Checking a proposed bound for the XY model on a graph of five sites and six bonds

Each site has a spin ½ with Pauli matrices X, Y, Z, and a string is a product of these. A bound on the lowest eigenvalue E₀ is claimed by adding the numbered lines. Is the proof sound, and is the claim true?
  (a) H = −2X₁X₂ − 2X₁X₃ − 3X₂X₃ − 2X₂X₄ − 2X₃X₄ − X₄X₅ − Y₁Y₂ − Y₁Y₃ − Y₂Y₃ − Y₂Y₄ − Y₃Y₄ − Y₄Y₅
    (1) −2X₁X₂ − Y₁Y₃ ≥ −√5, as these anticommute
    (2) −Y₁Y₂ − 2X₁X₃ ≥ −√5, as these anticommute
    (3) −3X₂X₃ − Y₂Y₄ ≥ −√10, as these anticommute
    (4) −Y₂Y₃ − 2X₂X₄ ≥ −√5, as these anticommute
    (5) −2X₃X₄ − Y₄Y₅ ≥ −√5, as these anticommute
    (6) −Y₃Y₄ − X₄X₅ ≥ −√2, as these anticommute
    Claim: E₀ ≥ −√2 − 4√5 − √10
  (b) H = X₁X₂ + X₁X₃ + X₂X₃ + X₂X₄ + X₃X₄ + X₄X₅ + 3Y₁Y₂ + 3Y₁Y₃ + 3Y₂Y₃ + 3Y₂Y₄ + 3Y₃Y₄ + 3Y₄Y₅
    (1) 3Y₁Y₂ + 3Y₁Y₃ + 3Y₂Y₃ ≥ −3, as the strings commute, and their product keeps the three terms from all being negative
    (2) X₁X₂ + X₁X₃ + X₂X₃ ≥ −1, as one term is frustrated
    (3) X₂X₄ + 3Y₃Y₄ ≥ −√10, as these anticommute
    (4) X₃X₄ + 3Y₄Y₅ ≥ −√10, as these anticommute
    (5) 3Y₂Y₄ + X₄X₅ ≥ −√10, as these anticommute
    Claim: E₀ ≥ −4 − 3√10
  (c) H = −X₁X₂ − X₁X₃ − 4X₂X₃ − 4X₂X₄ − 4X₃X₄ − X₄X₅ − Y₁Y₂ − Y₁Y₃ − 4Y₂Y₃ − Y₂Y₄ − Y₃Y₄ − 4Y₄Y₅
    (1) −X₁X₂ − Y₁Y₃ ≥ −√2, as these anticommute
    (2) −Y₁Y₂ − X₁X₃ ≥ −√2, as these anticommute
    (3) −4X₂X₃ − Y₂Y₄ ≥ −√17, as these anticommute
    (4) −4Y₂Y₃ − 4X₂X₄ − 4X₃X₄ ≥ −4√3, as these anticommute
    (5) −4Y₄Y₅ ≥ −4
    (6) −Y₃Y₄ − X₄X₅ ≥ −√2, as these anticommute
    Claim: E₀ ≥ −4 − 3√2 − 4√3 − √17

Proved bounds are rounded outwards (lower ones down, upper ones up). Percentages come from the rounded numbers as printed.

(a) Line by line:
(1) (−2X₁X₂ − Y₁Y₃)² = 5, so the minimum is −√5.
(2) (−Y₁Y₂ − 2X₁X₃)² = 5, so the minimum is −√5.
(3) (−3X₂X₃ − Y₂Y₄)² = 10, so the minimum is −√10.
(4) (−Y₂Y₃ − 2X₂X₄)² = 5, so the minimum is −√5.
(5) (−2X₃X₄ − Y₄Y₅)² = 5, so the minimum is −√5.
(6) (−Y₃Y₄ − X₄X₅)² = 2, so the minimum is −√2.
The left sides add up to H. So the proof is sound, and E₀ ≥ −√2 − 4√5 − √10 ≥ −13.5208.

For an upper bound, take these blocks side by side (unnormalized, with Z = 1 on ↑):
  |↑⟩ + |↓⟩ on site 1, with ⟨X₁⟩ = 1, ⟨Y₁⟩ = 0
  3|↑↑↑⟩ + 4|↑↑↓⟩ + 4|↑↓↑⟩ + 4|↑↓↓⟩ + 4|↓↑↑⟩ + 4|↓↑↓⟩ + 4|↓↓↑⟩ + 3|↓↓↓⟩ on sites 2, 3 and 4, with ⟨X₂⟩ = ⟨X₃⟩ = ⟨X₄⟩ = ⟨X₂X₃⟩ = ⟨X₂X₄⟩ = ⟨X₃X₄⟩ = 56/57, ⟨Y₂⟩ = ⟨Y₃⟩ = ⟨Y₄⟩ = 0, ⟨Y₂Y₃⟩ = ⟨Y₂Y₄⟩ = ⟨Y₃Y₄⟩ = 8/57
  |↑⟩ + |↓⟩ on site 5, with ⟨X₅⟩ = 1, ⟨Y₅⟩ = 0
A term's mean is the product of its parts' means in the blocks. This gives ⟨H⟩ = −2·(56/57) − 2·(56/57) − 3·(56/57) − 2·(56/57) − 2·(56/57) − 56/57 − 8/57 − 8/57 − 8/57 = −232/19 ≤ −12.2105.

Hence −13.5208 ≤ E₀ ≤ −12.2105, a gap of 11% of the trial energy's depth below the spectrum's mean (at 0). Numerically (uncertified) E₀ ≈ −12.5701, so the lower bound has 73% of the slack.

(b) Line by line:
(1) (Y₁Y₂)(Y₁Y₃) = Y₂Y₃, so when the first two terms are negative the third is positive. The cheapest term to give up leaves −3.
(2) (X₁X₂)(X₁X₃) = X₂X₃, so when the first two terms are negative the third is positive. The cheapest term to give up leaves −1.
(3) (X₂X₄ + 3Y₃Y₄)² = 10, so the minimum is −√10.
(4) (X₃X₄ + 3Y₄Y₅)² = 10, so the minimum is −√10.
(5) (3Y₂Y₄ + X₄X₅)² = 10, so the minimum is −√10.
The left sides add up to H. So the proof is sound, and E₀ ≥ −4 − 3√10 ≥ −13.4869.

For an upper bound, take these blocks side by side:
  −2i|↑↑⟩ − 3|↑↓⟩ + 3|↓↑⟩ − 2i|↓↓⟩ on sites 1 and 2, with ⟨X₁⟩ = ⟨X₂⟩ = 0, ⟨Y₁⟩ = 12/13, ⟨Y₂⟩ = −12/13, ⟨X₁X₂⟩ = −5/13, ⟨Y₁Y₂⟩ = −1
  −4i|↑↑↑⟩ − 5|↑↑↓⟩ + 6|↑↓↑⟩ − 5i|↑↓↓⟩ − 5|↓↑↑⟩ + 6i|↓↑↓⟩ − 5i|↓↓↑⟩ − 4|↓↓↓⟩ on sites 3, 4 and 5, with ⟨X₃⟩ = ⟨X₄⟩ = 0, ⟨Y₃⟩ = ⟨Y₃Y₄⟩ = ⟨Y₄Y₅⟩ = −50/51, ⟨Y₄⟩ = 49/51, ⟨X₃X₄⟩ = ⟨X₄X₅⟩ = −10/51
This gives ⟨H⟩ = −5/13 − 10/51 − 10/51 + 3·(−1) + 3·(12/13)·(−50/51) + 3·(−12/13)·(−50/51) + 3·(−12/13)·(49/51) + 3·(−50/51) + 3·(−50/51) = −8168/663 ≤ −12.3197.

Hence −13.4869 ≤ E₀ ≤ −12.3197, a gap of 9.5% of the trial energy's depth below the spectrum's mean (at 0). Numerically E₀ ≈ −12.5559, so the lower bound has 80% of the slack.

(c) Line by line:
(1) (−X₁X₂ − Y₁Y₃)² = 2, so the minimum is −√2.
(2) (−Y₁Y₂ − X₁X₃)² = 2, so the minimum is −√2.
(3) (−4X₂X₃ − Y₂Y₄)² = 17, so the minimum is −√17.
(4) X₂X₄ and X₃X₄ commute, and leave the cross term 2(−4X₂X₄)(−4X₃X₄) = 32X₂X₃. The square is 48 + 32X₂X₃, so the minimum is −4√5, not −4√3.
(5) (−4Y₄Y₅)² = 16, so the minimum is −4.
(6) (−Y₃Y₄ − X₄X₅)² = 2, so the minimum is −√2.
The left sides add up to H. With line (4) corrected, the argument proves only E₀ ≥ −√2 − √2 − √17 − 4√5 − 4 − √2 = −4 − 3√2 − 4√5 − √17 ≥ −21.3101, against the claimed −4 − 3√2 − 4√3 − √17 ≈ −19.2939.

For an upper bound, take these blocks side by side:
  |↑⟩ − |↓⟩ on site 1, with ⟨X₁⟩ = −1, ⟨Y₁⟩ = 0
  2|↑↑⟩ − 3|↑↓⟩ − 3|↓↑⟩ + 2|↓↓⟩ on sites 2 and 3, with ⟨X₂⟩ = ⟨X₃⟩ = −12/13, ⟨Y₂⟩ = ⟨Y₃⟩ = 0, ⟨X₂X₃⟩ = 1, ⟨Y₂Y₃⟩ = 5/13
  3|↑↑⟩ − 5|↑↓⟩ − 5|↓↑⟩ + 3|↓↓⟩ on sites 4 and 5, with ⟨X₄⟩ = −15/17, ⟨Y₄⟩ = 0, ⟨X₄X₅⟩ = 1, ⟨Y₄Y₅⟩ = 8/17
This gives ⟨H⟩ = −(−1)·(−12/13) − (−1)·(−12/13) − 4 − 4·(−12/13)·(−15/17) − 4·(−12/13)·(−15/17) − 1 − 4·(5/13) − 4·(8/17) = −3709/221 ≤ −16.7828. That does not contradict the claim.

On any set of mutually anticommuting strings P, Σ⟨P⟩² ≤ 1, because the operator Σ⟨P⟩P has the mean Σ⟨P⟩² and squares to that same number. These inequalities can be added with weights. The weighted sets
  1 × {X₂X₃, Y₁Y₂}
  1 × {X₂X₃, Y₁Y₃}
  1 × {X₁X₂, Y₂Y₃}
  1 × {X₁X₃, Y₂Y₃}
  2 × {X₂X₄, Y₂Y₃}
  1 × {X₂X₃, Y₂Y₄}
  1 × {X₄X₅, Y₃Y₄}
  1 × {X₂X₄, Y₄Y₅}
  3 × {X₃X₄, Y₄Y₅}
add up to ⟨X₁X₂⟩² + ⟨X₁X₃⟩² + 3⟨X₂X₃⟩² + 3⟨X₂X₄⟩² + 3⟨X₃X₄⟩² + ⟨X₄X₅⟩² + ⟨Y₁Y₂⟩² + ⟨Y₁Y₃⟩² + 4⟨Y₂Y₃⟩² + ⟨Y₂Y₄⟩² + ⟨Y₃Y₄⟩² + 4⟨Y₄Y₅⟩² ≤ 12. By Cauchy–Schwarz, with each squared coupling divided by its coefficient in that sum,
  ⟨H⟩² ≤ 12·(1 + 1 + 16/3 + 16/3 + 16/3 + 1 + 1 + 1 + 16/4 + 1 + 1 + 16/4) = 372,
so E₀ ≥ −2√93 ≥ −19.2874. The claim is true, though its proof was not sound.

Hence −19.2874 ≤ E₀ ≤ −16.7828, a gap of 15% of the trial energy's depth below the spectrum's mean (at 0). Numerically E₀ ≈ −17.7091, so the lower bound has 63% of the slack.